Zero-point energy of HCdF with the exact kinetic energy

In HCdF, let ρ₁ and ρ₂ be the vectors from the central Cd to H and F, in units of 1.633 and 1.946 Å, and θ the angle between them. Put uᵢ = 1/|ρᵢ|, zᵢ = 1 − uᵢ and d = cos θ + 1. With the commonest isotopes and the centre of mass removed, in cm⁻¹,

H = −6.272∇₁² − 0.2343∇₂² − (0.2356∇₁ + 0.1977∇₂)² + V₁ + V₂ + (6.272u₁² + 0.2343u₂²)(2480d − 320d²) + W,
V₁ = 145000z₁² − 31000z₁³ + 10000z₁⁶,
V₂ = 300000z₂² − 677000z₂³ + 1×10⁸ z₂⁶,
W = −13000z₁z₂.

The potential was fitted to B3LYP/def2-TZVPP gradients near equilibrium, except for the sixth powers, which were added to keep each Vᵢ above most of its quadratic term. The rounded numbers define H. Bound the lowest of its levels E₀ ≤ E₁ ≤ … with zero angular momentum. All claims are about this model, not about experiment.

Bounds, including any figure marked "at least", are rounded outwards (lower ones down, upper ones up), and the coefficients of inequalities in the safe direction. Gaps and percentages come from the printed bounds.

Three steps lead to a solvable operator below H. The term with the sum of gradients is the central Cd atom's kinetic energy, which is nonnegative and is dropped. By Sturm's theorem V₁ ≥ 123000z₁² and V₂ ≥ 239000z₂². And completing squares, −13000z₁z₂ ≥ −2420z₁² − 17500z₂².

At zero angular momentum ψ depends only on the lengths ρᵢ and on c = cos θ, and on ρ₁ρ₂ψ each −∇ᵢ² acts as −∂²/∂ρᵢ² + uᵢ²L², with L² = −∂_c(1 − c²)∂_c. What is left therefore separates, since both bonds see the same angular operator L² + 2480d − 320d². Its lowest levels λ are at least 69.79 and 208.86, as found in Legendre polynomials with the potential among high degrees replaced by its minimum.

Each bond is then a Kratzer problem k(−∂²/∂ρ² + λu²) + Dz², with levels D(1 − g/n²) for g = D/k and n = v + ½ + √(g + λ + ¼), v = 0, 1, …. For Cd–H, k = 6.272 and D = 123000 − 2420 = 120580, so g ≈ 19225.1 and the lowest has n − √g ≈ 0.752340 and an energy of at least 1297.96. For Cd–F, k = 0.2343 and D = 239000 − 17500 = 221500, so g ≈ 945369 and the lowest has n − √g ≈ 0.536017 and an energy of at least 244.01. Adding the two bonds' energies at the same λ, for quanta (v₁, v₂, angular), gives E₀ ≥ 1541.97 from (0, 0, 0), E₁ ≥ 1996.14 from (0, 1, 0), E₂ ≥ 2425.02 from (0, 0, 1) and E₃ ≥ 2448.91 from (0, 2, 0) (100 ms).

That bound on E₀ is 150.5 under the best upper bound below, or 8.9% of E₀. In the best trial state below (uncertified), the central atom's kinetic energy accounts for 30.7 of it, the lowered stretching curves for 98.8 and the cross terms for 16.2; the other 4.8 is gained by relaxing the state.

Now take ρ₁^151.6 exp(−151ρ₁) ρ₂^1049.8 exp(−1048ρ₂) (1 − cos θ)^70 times a polynomial in ρ₁, ρ₂ and cos θ. All integrals are rational multiples of its norm (3.3 s). The Ritz energy ε is an upper bound, and with E₁ ≥ 1996.14 and the variance σ², Temple's lower bound is ε − σ²/(1996.14 − ε), provided that the denominator is positive.

degree | functions | ε | σ² | Temple's bound | gap/E₀
0 | 1 | 1692.9 | 701.6 | 1690.5 | 0.14%
2 | 10 | 1692.7 | 502.4 | 1691.0 | 0.10%
4 | 35 | 1692.4564 | 0.7151 | 1692.4539 | 0.00015%
6 | 84 | 1692.45620 | 0.01434 | 1692.45614 | 3.5×10⁻⁶%
8 | 165 | 1692.45620 | 7.619×10⁻⁵ | 1692.45619 | 5.9×10⁻⁷%

So 1692.45619 ≤ E₀ ≤ 1692.45620 for HCdF. The harmonic frequencies of this H are 1916.6, 571.9, 464.8 and 464.8, and half their sum, 1709.05, is too high by at least 16. The best state has ⟨z₁⟩ = 0.0108, ⟨z₂⟩ = 0.00288 and ⟨d⟩ = 0.014, uncertified.

Gaps and ratios use the printed bounds unless stated. Intermediate decimals and uncertified values are each rounded from full precision, but the half sum and the gain from relaxing use the printed ones. The final lower bound is the row of degree 8.